Building a superpotential for a sum of two powers, one function at a time

In the continuum in three dimensions, H = −∇² + V(r) (ħ = 1, mass ½), with V(r) = r^(1/3) − 1/r. Bound the lowest level E with ℓ = 3 and with ℓ = 6 by factorizing H. Errors are relative to the kinetic energy.

Bounds are rounded outwards (lower ones down, upper ones up). Errors come from the printed numbers, unless stated otherwise.

For ℓ = 3 and any φ(r), let A = d/dr − 4/r + φ. On reduced radial functions H = A†A + L, where L = V + φ′ + 8φ/r − φ², so E ≥ inf L (Barta), as A†A ≥ 0. If the solution of Au = 0 has a finite norm and energy, it gives the upper bound ⟨L⟩. Maximizing inf L is a convex problem. Of 28 candidate terms, each step adds the one that does best and can be rounded and proved in interval arithmetic, with near ties going to the shorter formula. A few of the others, picked by rank, are compared with it, using unrounded and uncertified optima. The tables give each step's bounds, L at a few radii, and the time to round and prove the lower bound. Errors are measured from the middle of the node count's interval.

1. Alone, a constant leaves an error of 11%. Using 1/(20 + r) instead would make it 1.6 times as large, and using e^(−0.05r) instead would make it 1.7 times as large. With φ = 0.6, L = 3.8/r − 0.36 + r^(1/3) ≥ 2.089, tightest at r ≈ 6.2. Here u = r⁴ exp(−0.6r).
2. Adding e^(−0.1r) removes 99% of the error. That gain would be 99% as large with 1/(10 + r), 97% with r/√(100 + r²) and under 1% with 1/r. With φ = 1.026 − 0.796e^(−0.1r), L = 7.208/r − 1.052676 + r^(1/3) − 6.368e^(−0.1r)/r + 1.712992e^(−0.1r) − 0.633616e^(−0.2r) ≥ 2.13229, tightest at r ≈ 4.8 and 8.8. Here u = r⁴ exp(−1.026r − 7.96e^(−0.1r)).
3. Adding r e^(−0.04r²) removes 75% of the error. That gain would be 99% as large with r/(400 + r²), 18% with 1/(10 + r) and under 1% with 1/r. With φ = 1.048 − 0.8541e^(−0.1r) + 0.00651r e^(−0.04r²), L = 7.384/r − 1.098304 + r^(1/3) − 6.8328e^(−0.1r)/r + 1.8756036e^(−0.1r) − 0.72948681e^(−0.2r) + 0.05859e^(−0.04r²) − 0.01364496r e^(−0.04r²) − 0.0005208r²e^(−0.04r²) + 0.011120382r e^(−0.02r(5 + 2r)) − 0.0000423801r²e^(−0.08r²) ≥ 2.13275, tightest at r ≈ 5.7 and 11.
4. Adding r/(400 + r²) removes 60% of the error. That gain would be 62% as large with r^(1/6). With φ = 1.4 − 1.207e^(−0.1r) + 0.00232r e^(−0.04r²) − 11.0548r/(400 + r²), φ′ = 0.1207e^(−0.1r) + 0.0000928(25 − 2r²)e^(−0.04r²) + 11.0548(20 + r)(r − 20)/(400 + r²)² and L ≥ 2.132842, tightest at r ≈ 4.1, 7.2 and 11.
5. Adding r e^(−0.25r²) removes 70% of the error. That gain would be 3.8% as large with r/√(4 + r²). With φ = 1.41 − 1.216e^(−0.1r) + 0.001914r e^(−0.04r²) − 11.3898r/(400 + r²) − 0.00464r e^(−0.25r²), φ′ = 0.1216e^(−0.1r) + 0.00007656(25 − 2r²)e^(−0.04r²) + 11.3898(20 + r)(r − 20)/(400 + r²)² + 0.00232(r² − 2)e^(−0.25r²) and L ≥ 2.132885, tightest at r ≈ 3.2, 4.9, 7.4 and 9.6.

A validated node count gives 2.132903710 < E < 2.132903711, with a kinetic energy near 0.394.
step | lower | error | upper | error | L(3) | L(5) | L(6.8) | L(9) | L(10) | time
1 | 2.089 | 11% | 2.144 | 2.8% | 2.349 | 2.110 | 2.093 | 2.142 | 2.174 | 5 ms
2 | 2.13229 | 0.16% | 2.1329093 | 0.0014% | 2.14101 | 2.13231 | 2.13264 | 2.13234 | 2.13272 | 20 ms
3 | 2.13275 | 0.039% | 2.13290410 | 0.000099% | 2.13323 | 2.13279 | 2.13285 | 2.13296 | 2.13280 | 50 ms
4 | 2.132842 | 0.016% | 2.13290390 | 0.000048% | 2.13399 | 2.132882 | 2.132846 | 2.132860 | 2.132849 | 80 ms
5 | 2.132885 | 0.0047% | 2.132903750 | 0.000010% | 2.132902 | 2.132886 | 2.132887 | 2.132888 | 2.132888 | 0.1 s

Refitting without one term multiplies the final unrounded error by 28 (a constant), 24 (e^(−0.1r)), 3.5 (r e^(−0.04r²)), 7.6 (r/(400 + r²)) and 3.4 (r e^(−0.25r²)). At step 5 the dual optimum (uncertified), the lowest-energy distribution that these terms can't rule out, puts probabilities 0.07, 0.17, 0.62 and 0.14 at r ≈ 3.25, 4.80, 7.32 and 9.90. Its ⟨r⟩ ≈ 6.97 and ⟨V⟩ ≈ 1.74 compare with the true 6.99 and 1.74.

For ℓ = 6, L = V + φ′ + 14φ/r − φ².

1. Alone, a constant leaves an error of 6.9%. Using 1/(50 + r) instead would make it 1.4 times as large, and using e^(−0.02r) instead would make it 1.5 times as large. With φ = 0.64, L = 7.96/r − 0.4096 + r^(1/3) ≥ 2.537, tightest at r ≈ 11. Here u = r⁷ exp(−0.64r).
2. Adding 1/(20 + r) removes 99% of the error. That gain would be 99% as large with r/√(400 + r²). With φ = 1.506 − 26.912/(20 + r), L = 20.084/r − 2.268036 + r^(1/3) − 376.768/(r(20 + r)) + 81.058944/(20 + r) − 697.343744/(20 + r)² ≥ 2.56595, tightest at r ≈ 8.1 and 13. Here u = r⁷ (20 + r)^(26.912) exp(−1.506r).
3. Adding r/(25 + r²) removes 47% of the error. That gain would be 62% as large with r/√(400 + r²). With φ = 1.531 − 28.58/(20 + r) + 0.3815r/(25 + r²), L = 20.434/r − 2.343961 + r^(1/3) − 400.12/(r(20 + r)) + 87.51196/(20 + r) + 5.7225/(25 + r²) − 1.168153r/(25 + r²) − 788.2364/(20 + r)² + 21.80654r/((20 + r)(25 + r²)) − 0.90854225r²/(25 + r²)² ≥ 2.566019, tightest at r ≈ 8.3 and 13.

A validated node count gives 2.566096674 < E < 2.566096675, with a kinetic energy near 0.419.
step | lower | error | upper | error | L(6) | L(8.9) | L(11) | L(14) | L(20) | time
1 | 2.537 | 6.9% | 2.5728 | 1.6% | 2.734 | 2.557 | 2.538 | 2.569 | 2.703 | 5 ms
2 | 2.56595 | 0.035% | 2.56609726 | 0.00014% | 2.56732 | 2.56599 | 2.56603 | 2.56600 | 2.57026 | 20 ms
3 | 2.566019 | 0.019% | 2.56609698 | 0.000073% | 2.566386 | 2.566029 | 2.566049 | 2.566057 | 2.56929 | 60 ms

At step 3 the dual optimum (uncertified), the lowest-energy distribution that these terms can't rule out, puts probabilities 0.0006, 0.3309 and 0.6685 at r ≈ 2.419, 8.260 and 12.94. Its ⟨r⟩ ≈ 11.4 and ⟨V⟩ ≈ 2.15 compare with the true 11.4 and 2.15.

These factorizations alone put the excitation energy between 0.433115 and 0.433212.